Local energies for hard-core bosons on a graph of six sites and twelve bonds

The bonds ⟨ij⟩ are 1–2, 1–3, 1–4, 1–5, 2–5, 2–6, 3–4, 3–5, 3–6, 4–5, 4–6, 5–6. N bosons, at most one to a site, have H = Σ [V nᵢnⱼ − t(bᵢ†bⱼ + bⱼ†bᵢ)]. Enclose the lowest eigenvalue E₀ for
  (a) N = 2; t = 1 on 1–2, 1–5, 2–6, 3–4, 5–6 and 3 elsewhere; V = 1 on 2–5 and −2 elsewhere
  (b) N = 2; t = 2; V = 3
  (c) N = 2; t = 1; V = 6

Bounds are rounded outwards (lower ones down, upper ones up). Percentages come from the rounded numbers as printed.

(a) No off-diagonal element is positive, so by Perron–Frobenius some ground state is nonnegative and has every symmetry. Up to the site permutations (1 6) and (3 4), the amplitudes (with their weights) are ψ₁ on 110000 (2), ψ₂ on 101000 (4), ψ₃ on 100010 (2), ψ₄ on 100001 (1), ψ₅ on 011000 (2), ψ₆ on 010010 (1), ψ₇ on 001100 (1), ψ₈ on 001010 (2). The weight w counts the configurations that share an amplitude. H is symmetric for the squared norm Σ wψ², and ⟨H⟩ = Σ wψ(Hψ)/Σ wψ². On the amplitudes, H acts as
  (Hψ)₁ = −2ψ₁ − 3ψ₃ − ψ₄ − 6ψ₅ − ψ₆
  (Hψ)₂ = −3ψ₂ − 3ψ₃ − 3ψ₄ − ψ₅ − 3ψ₇ − ψ₈
  (Hψ)₃ = −3ψ₁ − 6ψ₂ − 2ψ₃ − ψ₄ − ψ₆ − 6ψ₈
  (Hψ)₄ = −2ψ₁ − 12ψ₂ − 2ψ₃
  (Hψ)₅ = −6ψ₁ − 2ψ₂ − ψ₅ − 3ψ₆ − 3ψ₈
  (Hψ)₆ = −2ψ₁ − 2ψ₃ − 6ψ₅ + ψ₆
  (Hψ)₇ = −12ψ₂ − 2ψ₇ − 6ψ₈
  (Hψ)₈ = −2ψ₂ − 6ψ₃ − 3ψ₅ − 3ψ₇ − 3ψ₈
The row sums are −13, −14, −19, −16, −15, −9, −20, −17, so E₀ ≥ −20 (Gershgorin).

For any positive ψ, the lowest level is a weighted average of the entry-by-entry ratios Hψ/ψ, as the overlap of ψ with that nonnegative ground state shows. So the least ratio is a lower bound (Barta), while ⟨H⟩ is an upper bound. ψ = (4, 4, 5, 4, 4, 3, 6, 5) gives Hψ = (−54, −66, −83, −66, −60, −39, −90, −83), with ratios −13.5, −16.5, −16.6, −16.5, −15, −13, −15, −16.6. The least gives E₀ ≥ −83/5 = −16.6, and ⟨H⟩ = (−432 − 1056 − 830 − 264 − 480 − 117 − 540 − 830)/(32 + 64 + 50 + 16 + 32 + 9 + 36 + 50) = −4549/289 ≤ −15.7404.

ψ = (10, 13, 16, 13, 11, 7, 18, 16) gives Hψ = (−154, −207, −256, −208, −166, −111, −288, −257), with ratios of about −15.4, −15.92, −16, −16, −15.09, −15.86, −16, −16.06. The least gives E₀ ≥ −257/16 = −16.0625, and ⟨H⟩ = (−3080 − 10764 − 8192 − 2704 − 3652 − 777 − 5184 − 8224)/(200 + 676 + 512 + 169 + 242 + 49 + 324 + 512) ≤ −15.8632.

Hence −16.0625 ≤ E₀ ≤ −15.8632, a gap of 1.4% of the trial energy's depth below the best unsymmetrized configuration (at −2). Numerically (uncertified) E₀ ≈ −15.8727, so the lower bound has 95% of the slack.

(b) Now
  (Hψ)₁ = 3ψ₁ − 2ψ₃ − 2ψ₄ − 4ψ₅ − 2ψ₆
  (Hψ)₂ = ψ₂ − 2ψ₃ − 2ψ₄ − 2ψ₅ − 2ψ₇ − 2ψ₈
  (Hψ)₃ = −2ψ₁ − 4ψ₂ + 3ψ₃ − 2ψ₄ − 2ψ₆ − 4ψ₈
  (Hψ)₄ = −4ψ₁ − 8ψ₂ − 4ψ₃
  (Hψ)₅ = −4ψ₁ − 4ψ₂ − 2ψ₅ − 2ψ₆ − 2ψ₈
  (Hψ)₆ = −4ψ₁ − 4ψ₃ − 4ψ₅ + 3ψ₆
  (Hψ)₇ = −8ψ₂ + 3ψ₇ − 4ψ₈
  (Hψ)₈ = −4ψ₂ − 4ψ₃ − 2ψ₅ − 2ψ₇ + ψ₈
The row sums are −7, −9, −11, −16, −14, −9, −9, −11, so E₀ ≥ −16.

ψ = (2, 2, 2, 3, 3, 2, 2, 2) gives Hψ = (−20, −22, −24, −32, −30, −22, −18, −24), with ratios of about −10, −11, −12, −10.67, −10, −11, −9, −12. The least gives E₀ ≥ −12, and ⟨H⟩ = (−80 − 176 − 96 − 96 − 180 − 44 − 36 − 96)/(8 + 16 + 8 + 9 + 18 + 4 + 4 + 8) = −10.72.

ψ = (10, 10, 11, 15, 14, 10, 9, 11) gives Hψ = (−98, −110, −121, −164, −150, −110, −97, −119), with ratios of about −9.8, −11, −11, −10.93, −10.71, −11, −10.78, −10.82. The least gives E₀ ≥ −11, and ⟨H⟩ = (−1960 − 4400 − 2662 − 2460 − 4200 − 1100 − 873 − 2618)/(200 + 400 + 242 + 225 + 392 + 100 + 81 + 242) ≤ −10.7720.

Hence −11 ≤ E₀ ≤ −10.7720, a gap of 2.1% of the trial energy's depth below the best unsymmetrized configuration (at 0). Numerically E₀ ≈ −10.7822, so the lower bound has 96% of the slack.

(c) Now
  (Hψ)₁ = 6ψ₁ − ψ₃ − ψ₄ − 2ψ₅ − ψ₆
  (Hψ)₂ = 5ψ₂ − ψ₃ − ψ₄ − ψ₅ − ψ₇ − ψ₈
  (Hψ)₃ = −ψ₁ − 2ψ₂ + 6ψ₃ − ψ₄ − ψ₆ − 2ψ₈
  (Hψ)₄ = −2ψ₁ − 4ψ₂ − 2ψ₃
  (Hψ)₅ = −2ψ₁ − 2ψ₂ − ψ₅ − ψ₆ − ψ₈
  (Hψ)₆ = −2ψ₁ − 2ψ₃ − 2ψ₅ + 6ψ₆
  (Hψ)₇ = −4ψ₂ + 6ψ₇ − 2ψ₈
  (Hψ)₈ = −2ψ₂ − 2ψ₃ − ψ₅ − ψ₇ + 5ψ₈
The row sums are 1, 0, −1, −8, −7, 0, 0, −1, so E₀ ≥ −8.

ψ = (2, 2, 2, 5, 5, 2, 2, 2) gives Hψ = (−7, −6, −5, −16, −17, −6, 0, −5), with ratios −3.5, −3, −2.5, −3.2, −3.4, −3, 0, −2.5. The least gives E₀ ≥ −7/2 = −3.5, and ⟨H⟩ = (−28 − 48 − 20 − 80 − 170 − 12 − 20)/(8 + 16 + 8 + 25 + 50 + 4 + 4 + 8) = −126/41 ≤ −3.0731.

ψ = (8, 7, 7, 18, 20, 8, 5, 7) gives Hψ = (−25, −22, −20, −58, −65, −22, −12, −18), with ratios of about −3.125, −3.14, −2.86, −3.22, −3.25, −2.75, −2.4, −2.57. The least gives E₀ ≥ −13/4 = −3.25, and ⟨H⟩ = (−400 − 616 − 280 − 1044 − 2600 − 176 − 60 − 252)/(128 + 196 + 98 + 324 + 800 + 64 + 25 + 98) = −5428/1733 ≤ −3.1321.

Hence −3.25 ≤ E₀ ≤ −3.1321, a gap of 3.8% of the trial energy's depth below the best unsymmetrized configuration (at 0). Numerically E₀ ≈ −3.1391, so the lower bound has 94% of the slack.